Five strictly correlated electrons in a power-law cloud with a dome-shaped core

In continuous three-dimensional space, five electrons have a density ρ that is the sum of a part ∝ (1 − r²/4)³ for r < 2, holding 1, and a part ∝ (1 + r²/16)⁻⁴, holding 4. Pairs at distance d repel with w = 1/d. V is the least mean repulsion of any plan, a joint distribution of the 5 positions with density ρ.

Bounds on V are rounded outwards (lower ones down, upper ones up), and percentages come from the printed numbers.

A first bound uses only ∫r²ρ = 1·(12/11) + 4·16 = 716/11. As Σ_{i<j} d² = 5Σ|r_i|² − |Σr_i|², the mean d² of the 10 pairs is at most (1/2)·(716/11) ≈ 32.5, and since w is falling and convex in d², V is at least 10 times w at that d²: V ≥ 1.75.

Upper bounds. The mean number N(r) within r is 1, 2, … at r = 1.19, 2.00, 2.95, 4.25. Cut ρ into 2000 thin shells of equal weight, deal them into 400 equally likely configurations, optimize each one's angles and rotate it at random. Placing electrons at N(r) = t, 1 + t, 2 + t, … for 0 < t < 1 gives V ≤ 2.47881, the zigzag t, 2 − t, 2 + t, 4 − t, 4 + t gives 2.44008, and annealing the deal gives 2.43707 (4 s).

Lower bounds. Suppose w ≥ g = u(r) + u(r′) + Σ_{l≤L} K_l(r, r′) P_l(cos θ) at all radii and mutual angles θ, where each kernel K_l is positive semidefinite. Summed over all pairs and self-pairs, its term is a sum of squared multipole moments, which average at least those of ρ (zero for l > 0). So V ≥ 4∫ρu + ½∬ρρK₀ − ½Σ∫ρK_l(r, r). A semidefinite program finds g in 18 radial splines, and interval arithmetic checks it everywhere, lowering it slightly where needed. Gaps to the best plan are relative to its repulsion:
L | unknowns | V ≥ | gap | time | g at r = r′ = 2.5
0 | 171 | 2.08312 | 15% | 4 s | 0.200
1 | 342 | 2.43638 | 0.028% | 7 s | 0.277 + 0.096 cos θ
2 | 513 | 2.43640 | 0.027% | 8 s | 0.278 + 0.097 cos θ + 0.001 P₂
3 | 684 | 2.43641 | 0.027% | 11 s | 0.277 + 0.097 cos θ + 0.001 P₂
4 | 855 | 2.43642 | 0.027% | 15 s | 0.278 + 0.096 cos θ + 0.001 P₂
Terms of g under 0.0005 in size are left out.

So 2.43642 ≤ V ≤ 2.43707. What follows is uncertified.

The bound's derivative approximates the Kantorovich potential v = δV/δρ; a trap −v would balance the repulsion. The last three columns are averages over the best plan, for an electron at r and for the count within r:
r | N(r) | ρ | v − v(7.2) | r² × outward force | distance to nearest neighbour | count's variance
0.61 | 0.20 | 0.19 | 1.14 | 0.08 | 2.4 | 0.16
0.94 | 0.61 | 0.13 | 1.06 | 0.24 | 2.2 | 0.24
1.2 | 1.01 | 0.087 | 0.989 | 0.42 | 2.2 | 0.18
1.6 | 1.58 | 0.037 | 0.869 | 0.76 | 2.4 | 0.27
2 | 2.00 | 0.021 | 0.754 | 1.12 | 2.5 | 0.35
2.5 | 2.54 | 0.014 | 0.621 | 1.55 | 2.8 | 0.37
2.9 | 2.95 | 0.0094 | 0.528 | 1.84 | 3.0 | 0.43
3.5 | 3.49 | 0.0052 | 0.408 | 2.22 | 3.5 | 0.29
4.1 | 3.91 | 0.0029 | 0.309 | 2.53 | 4.1 | 0.22
5.2 | 4.41 | 0.00097 | 0.168 | 2.93 | 4.9 | 0.24
7.2 | 4.80 | 0.00016 | 0 | 3.34 | 6.8 | 0.16

How closely the rounded series for g follow w at r = r′ = 2.5 (rounded and not yet lowered, they can slightly exceed it):
θ | w | L = 1 | L = 2 | L = 4
15° | 1.532 | 0.370 | 0.373 | 0.372
30° | 0.773 | 0.360 | 0.363 | 0.362
45° | 0.523 | 0.345 | 0.347 | 0.346
60° | 0.400 | 0.325 | 0.326 | 0.326
75° | 0.329 | 0.302 | 0.303 | 0.302
90° | 0.283 | 0.277 | 0.278 | 0.278
105° | 0.252 | 0.252 | 0.252 | 0.253
120° | 0.231 | 0.229 | 0.229 | 0.230
150° | 0.207 | 0.194 | 0.195 | 0.195
180° | 0.200 | 0.181 | 0.182 | 0.183

Each program's dual is a relaxed pair distribution. In any plan 5 + 2⟨Σ_{i<j} P_l(cos θ)⟩ is a mean square, but these distributions need to keep it nonnegative only for l ≤ L:
l | L = 1 | L = 2 | L = 4 | plan
1 | 0.4 | 0.4 | 0.4 | 0.4
2 | 0.4 | 0.5 | 0.4 | 0.5
3 | 9 | 9 | 9 | 8
4 | 7 | 6 | 6 | 6
5 | 4 | 3 | 3 | 2.7
6 | 6 | 6 | 5 | 6

Some of the plan's configurations, as radii and angles from the outermost, with their repulsion before rounding:
5.2 at 0°, 3.2 at 119°, 2.4 at 108°, 2.2 at 106°, 0.47 at 34°: repulsion 2.48
5.3 at 0°, 3.9 at 131°, 2.2 at 107°, 1.8 at 99°, 0.71 at 57°: repulsion 2.45
4.6 at 0°, 4.4 at 132°, 2.6 at 113°, 1.4 at 92°, 0.87 at 76°: repulsion 2.45
6.2 at 0°, 3.9 at 141°, 2.2 at 108°, 1.4 at 86°, 1.0 at 68°: repulsion 2.42
5.8 at 0°, 3.4 at 128°, 2.8 at 119°, 1.1 at 77°, 1.1 at 75°: repulsion 2.43